Magnetization steps of spins 1 on a polyhedron of 12 triangles, 6 quadrilaterals and 2 hexagons

All 18 sites have spin s = 1. H = Σ J Sᵢ·Sⱼ over 36 bonds:
J = 1 on the path 1–2–…–18, 1–7, 1–14, 2–4, 2–14, 3–5, 4–9, 4–13, 5–8, 6–8, 7–14, 8–15, 9–11, 9–18, 10–18, 11–13, 12–16, 13–16, 15–17, 15–18
Bound the lowest energy E(S) of each total spin. With M the total Sᶻ, which M are provably the ground state's in H − hM?

Bounds on E(S) are rounded outwards (lower ones down, upper ones up). Gaps, steps and percentages come from the printed numbers.

The polarized state has E(18) = 36×1 = 36. A magnon Σ uᵢS⁻ᵢ lowers this by ε if εuᵢ = Σⱼ J sⱼ(uᵢ − uⱼ). Here Σⱼ J sⱼ is 3 on {1,3,6,10,12,17}, 4 on {2,5,7,11,16,18} and 5 on {4,8,9,13,14,15}, which leads to ε(ε − 4)(ε − 5)²(ε − 6)(ε − 8)(ε² − 6ε + 4)(ε² − 6ε + 7)²(ε³ − 13ε² + 51ε − 57)² = 0. The largest ε is 8. With each spin split into 2s spins 1/2, magnons are bosons whose hard cores and SᶻSᶻ repulsion (J > 0) only raise the energy, so E(18 − k) ≥ 36 − 8k, and ε is the saturation field. A mode with this ε has u = 2 on {9,13,15}, 1 on {2,5,7}, −1 on {11,16,18} and −2 on {4,8,14}, and 0 elsewhere.

For S = 16, split H − 8.4M into solvable pieces and their symmetry images, whose minima add up to a lower bound. S(A) sums the spins on the sites A, and a ⊗ b → c gives the sizes of two spins and of their sum. M′ is a piece's own M:
  S₄·S₉ − 2M′ is least at 1 ⊗ 1 → 1: −1 − 2×1 = −3; likewise S₄·S₁₃, S₈·S₉, S₈·S₁₅, S₁₃·S₁₄ and S₁₄·S₁₅
  0.6 S₂·S(1,3) − 2M′ is least at 1 ⊗ 2 → 3: 0.6×2 − 2×3 = −4.8; likewise S₅·S(3,6), S₇·S(1,6), S₁₁·S(10,12), S₁₆·S(12,17) and S₁₈·S(10,17)
  0.4 S₄·S(2,5) − 1.2M′ is least at 1 ⊗ 2 → 2: 0.4×(−1) − 1.2×2 = −2.8; likewise S₈·S(5,7), S₉·S(11,18), S₁₃·S(11,16), S₁₄·S(2,7) and S₁₅·S(16,18)
  0.2 S₄·S(2,3,5) − 0.8M′ is least at 1 ⊗ 3 → 3: 0.2×(−1) − 0.8×3 = −2.6 [6 images]
  0.2 S(1,2,14)² − 1.2M′ is least at spin 2: 0.2×6 − 1.2×2 = −1.2 [12 images]
Bonds in several pieces get their full J: 0.6 + 0.4 = 1 on 1–2; 2×0.4 + 0.2 = 1 on 1–14, 2–4 (and bonds equivalent by symmetry). The pieces' fields total 2×2 + 2×1.2 + 0.8 = 7.2 on 1, 3, 6, 10, 12, 17; 2 + 4×1.2 + 2×0.8 = 8.4 on 2, 5, 7, 11, 16, 18; 2×2 + 3×1.2 + 0.8 = 8.4 on 4, 8, 9, 13, 14, 15. The field missing on single spins costs at most 6×1.2×1 = 7.2. Subtract the squares' s(s+1) terms, 14.4. The sum is −6×3 − 6×4.8 − 6×2.8 − 6×2.6 − 12×1.2 − 7.2 − 14.4 = −115.2, so at M = S, E(S) ≥ −115.2 + 8.4S.

A moment bound minimizes ⟨H⟩ requiring only ⟨O†O⟩ ≥ 0 for spin polynomials O of a given degree, and that S² acts as S(S+1) in the moments used. From degree 2 it also uses two facts about a sector's lowest state: ⟨[H, Sᵢ·Sⱼ×Sₖ]⟩ = 0, and ⟨[O, [H, O]]⟩ ≥ 0 for O = Σ c Sᵢ·Sⱼ. At S = 16 the sizes are 21 (<0.1 s) and 1116 (5 s) moments. Certified bounds on E(S), with the pieces retuned for each S:
S | multiplets | magnons ≥ | pieces ≥ | degree 1 ≥ | degree 2 ≥ | trial ≤
17 | 17 | 28.000 | 27.625 | 1.631 | 27.773 | 28.000
16 | 153 | 20.000 | 19.250 | −4.768 | 20.211 | 20.553
15 | 951 | 12.000 | 11.000 | −10.710 | 13.284 | 13.725
14 | 4539 | 4.000 | 3.692 | −16.211 | 6.970 | 7.489
13 | 17,595 | −4.000 | −2.800 | −21.280 | 1.228 | 1.810
12 | 57,324 | −12.000 | −8.625 | −25.925 | −3.991 | −3.362
11 | 160,548 | −20.000 | −13.375 | −30.146 | −8.727 | −8.069
10 | 392,598 | −28.000 | −18.125 | −33.942 | −13.011 | −12.341
9 | 847,382 | −36.000 | −22.715 | −37.307 | −16.859 | −16.193
8 | 1,626,322 | −44.000 | −27.000 | −40.233 | −20.281 | −19.630
7 | 2,787,966 | −52.000 | −30.750 | −42.704 | −23.276 | −22.649
6 | 4,276,350 | −60.000 | −34.500 | −44.702 | −25.836 | −25.235
5 | 5,860,206 | −68.000 | −36.667 | −46.209 | −27.940 | −27.362
4 | 7,131,024 | −76.000 | −38.000 | −47.216 | −29.539 | −28.988
3 | 7,596,144 | −84.000 | −39.000 | −47.751 | −30.580 | −30.055
2 | 6,857,307 | −92.000 | −40.000 | −47.949 | −31.056 | −30.549
1 | 4,805,595 | −100.000 | −41.000 | −47.996 | −31.135 | −30.683
0 | 1,730,787 | −108.000 | −42.000 | −48.001 | −31.134 | −30.728

Relative to the spectrum's width, about 36 + 30.728 = 66.728, the worst gaps to the trial energies are 116% for magnons (at S = 0), 17% for pieces (at S = 0), 40% for degree 1 (at S = 17) and 1.0% for degree 2 (at S = 10).

M = S is lowest wherever its trial energy − hS is below the lower bound − hS′ of every other spin S′. That proves these steps below saturation:
  M = 16 between h = 20.553 − 13.284 = 7.269 and 28 − 20.553 = 7.447
  M = 17 between h = 28 − 20.211 = 7.789 and 36 − 28 = 8
The widest of these, at 17/18 of the full M, spans 2.6% of the saturation field. The table leaves M = 0, 1, 2, 3, 4, 5, 6, 7, 8, 9, 10, 11, 12, 13, 14 and 15 undecided.